The order of the low levels of Li₂He⁶⁺ (line, R = 1 bohr)

Two electrons move in the continuum around fixed nuclei: Li(1), He and Li(2) lie on a line in that order, with spacing R, where R = 1. In atomic units Ĥ = h₁ + h₂ + 1/r₁₂, with h = −∇²/2 − 3/r_Li(1) − 2/r_He − 3/r_Li(2). Energies omit the nuclear repulsion, 2·6/1 + 9/2 = 16.5. The point group is D∞h, of whose rotations about the z axis only multiples of 45° are used to sort the states. Levels are numbered 1¹Σg⁺, 2¹Σg⁺, … in each sector. How much of their order can be proved?

Bounds are rounded outwards (lower ones down, upper ones up). Gaps come from the printed numbers.

The states of h below −1.46 are counted by the eigenvalues above 1 of its Birman–Schwinger kernel. Expanding that in 1950 Sturmians, with a bound on the rest, shows that eigenvalue number 32 is at most 0.972, so there are only 31: 6×σg + 5×σu + 4×πu + 2×πg + 2×δg + δu + φu. Gaussian orbitals |i⟩ approximate those, and πu + 2×σg + πg + 2×σu + δg more allow for correlation. Bounds on their residuals prove h ≥ Σ eᵢ|i⟩⟨i| − 1.46(1 − P), where P projects on all 41. These are the main ones used below, with their radius about the centre of charge, their mean inverse distance from each kind of centre (which shows where they sit) and their e:

orbital | √⟨r²⟩ | ⟨1/r_Li(1)⟩ | ⟨1/r_He⟩ | e
1σg | 0.894 | 1.48 | 1.65 | −8.656
1σu | 1.08 | 1.82 | 1.05 | −7.943
2σg | 0.989 | 1.39 | 1.89 | −5.990
1πu | 1.24 | 0.79 | 1.02 | −4.470
3σg | 1.7 | 0.68 | 0.79 | −3.591
1πg | 1.6 | 0.77 | 0.74 | −3.407
2σu | 2.1 | 0.70 | 0.64 | −3.164

Without repulsion a configuration has its bare energy, the sum of its e. A state with an electron outside P is only known to lie above −8.656 − 1.46 = −10.116, a ceiling on every bound from these orbitals. Bazley's projection restores part of the repulsion: by Cauchy–Schwarz, 1/r₁₂ is at least the operator that is (Q r₁₂ Q)⁻¹ on a set Q of configurations and 0 elsewhere, so that replacement lowers every level. Here Q holds all 1681 products, and the true Ĥ in the same space gives upper bounds (29 s). Each gap is relative to the level's distance below the one-electron ion at −8.655.

level | leading configuration (uncertified) | its bare energy | lower | upper | gap
1¹Σg⁺ | (1σg)² 90% | −8.656 − 8.656 = −17.312 | −16.313 | −16.274 | 0.51%
1³Σu⁺ | 1σg 1σu 99% | −8.656 − 7.943 = −16.599 | −15.958 | −15.950 | 0.11%
1¹Σu⁺ | 1σg 1σu 96% | −8.656 − 7.943 = −16.599 | −15.183 | −15.073 | 1.7%
2¹Σg⁺ | (1σu)² 81% | −7.943 − 7.943 = −15.886 | −14.770 | −14.676 | 1.6%
1³Σg⁺ | 1σg 2σg over 99% | −8.656 − 5.990 = −14.646 | −13.785 | −13.761 | 0.47%
3¹Σg⁺ | 1σg 2σg 89% | −8.656 − 5.990 = −14.646 | −13.307 | −13.139 | 3.7%
2³Σu⁺ | 1σu 2σg 99% | −7.943 − 5.990 = −13.933 | −13.150 | −13.130 | 0.45%
2¹Σu⁺ | 1σu 2σg 93% | −7.943 − 5.990 = −13.933 | −12.719 | −12.574 | 3.7%
1³Πu | 1σg 1πu 98% | −8.656 − 4.470 = −13.126 | −12.396 | −12.370 | 0.70%
1¹Πu | 1σg 1πu 96% | −8.656 − 4.470 = −13.126 | −12.301 | −12.247 | 1.5%
1¹Πg | 1σu 1πu 77% | −7.943 − 4.470 = −12.413 | −11.749 | −11.734 | 0.49%
1³Πg | 1σu 1πu 87% | −7.943 − 4.470 = −12.413 | −11.735 | −11.720 | 0.49%
2³Σg⁺ | 1σg 3σg 98% | −8.656 − 3.591 = −12.247 | −11.658 | −11.641 | 0.57%
4¹Σg⁺ | 1σg 3σg 95% | −8.656 − 3.591 = −12.247 | −11.616 | −11.589 | 0.92%
2³Πg | 1σg 1πg 86% | −8.656 − 3.407 = −12.063 | −11.367 | −11.339 | 1.0%
3³Σu⁺ | 1σg 2σu 91% | −8.656 − 3.164 = −11.820 | −11.290 | −11.280 | 0.38%
2¹Πg | 1σg 1πg 75% | −8.656 − 3.407 = −12.063 | −11.282 | −11.217 | 2.5%
3¹Σu⁺ | 1σg 2σu 81% | −8.656 − 3.164 = −11.820 | −11.269 | −11.253 | 0.62%
5¹Σg⁺ | (2σg)² 73% | −5.990 − 5.990 = −11.980 | −10.949 | −10.869 | 3.6%
4³Σu⁺ | 1σu 3σg 91% | −7.943 − 3.591 = −11.534 | −10.942 | −10.927 | 0.66%
4¹Σu⁺ | 1σu 3σg 81% | −7.943 − 3.591 = −11.534 | −10.889 | −10.850 | 1.8%

The same calculation puts every other level at −10.831 or above, so exactly 9·1 + 3·2 + 6·3 + 3·6 = 51 states lie lower, counting each level's spin and spatial degeneracy. The proved order is 1¹Σg⁺ < 1³Σu⁺ < 1¹Σu⁺ < 2¹Σg⁺ < 1³Σg⁺ < {3¹Σg⁺, 2³Σu⁺} < 2¹Σu⁺ < 1³Πu < 1¹Πu < {1¹Πg, 1³Πg} < 2³Σg⁺ < 4¹Σg⁺ < 2³Πg < {3³Σu⁺, 2¹Πg, 3¹Σu⁺} < {5¹Σg⁺, 4³Σu⁺, 4¹Σu⁺}, with chains of overlapping enclosures in braces. Within braces, 3³Σu⁺ lies below 3¹Σu⁺; 4³Σu⁺ lies below 4¹Σu⁺. Repulsion puts 3¹Σu⁺ below 5¹Σg⁺, although 1σg 2σu starts 0.160 above (2σg)².

Separate Temple–Lehmann bounds with correlated Gaussians narrow 1¹Σg⁺ to [−16.277986, −16.2779658], 1³Σu⁺ to [−15.9511969, −15.9511858], 1¹Σu⁺ to [−15.0823839, −15.0823591], 2¹Σg⁺ to [−14.684601, −14.684560] and 3¹Σg⁺ to [−13.15765, −13.15752]. That sharpens the order to 1¹Σg⁺ < 1³Σu⁺ < 1¹Σu⁺ < 2¹Σg⁺ < 1³Σg⁺ < 3¹Σg⁺ < 2³Σu⁺ < 2¹Σu⁺ < 1³Πu < 1¹Πu < {1¹Πg, 1³Πg} < 2³Σg⁺ < 4¹Σg⁺ < 2³Πg < {3³Σu⁺, 2¹Πg, 3¹Σu⁺} < {5¹Σg⁺, 4³Σu⁺, 4¹Σu⁺}. Within braces, 3³Σu⁺ lies below 3¹Σu⁺; 4³Σu⁺ lies below 4¹Σu⁺.

Where one configuration makes up at least half of both a triplet and a singlet of the same symmetry, the best of these enclosures test Hund's rule. The means are those of the pure configuration in each spin:

configuration | levels | ⟨r₁₂⟩ | ⟨1/r₁₂⟩ | singlet − triplet | lower level
1σg 1σu | 1³Σu⁺, 1¹Σu⁺ | 1.69, 0.812 | 0.664, 1.67 | [0.8688019, 0.8688378] | triplet
1σg 2σg | 1³Σg⁺, 3¹Σg⁺ | 1.26, 1.11 | 0.899, 1.47 | [0.60335, 0.62748] | triplet
1σu 2σg | 2³Σu⁺, 2¹Σu⁺ | 1.56, 1.04 | 0.804, 1.39 | [0.411, 0.576] | triplet
1σg 1πu | 1³Πu, 1¹Πu | 1.49, 1.35 | 0.784, 0.954 | [0.069, 0.149] | triplet
1σu 1πu | 1³Πg, 1¹Πg | 1.54, 1.52 | 0.756, 0.828 | [−0.029, 0.001] | undecided
1σg 3σg | 2³Σg⁺, 4¹Σg⁺ | 1.83, 1.81 | 0.630, 0.715 | [0.025, 0.069] | triplet
1σg 1πg | 2³Πg, 2¹Πg | 1.70, 1.68 | 0.706, 0.788 | [0.057, 0.150] | triplet
1σg 2σu | 3³Σu⁺, 3¹Σu⁺ | 2.07, 2.05 | 0.596, 0.687 | [0.011, 0.037] | triplet
1σu 3σg | 4³Σu⁺, 4¹Σu⁺ | 1.91, 1.91 | 0.609, 0.668 | [0.038, 0.092] | triplet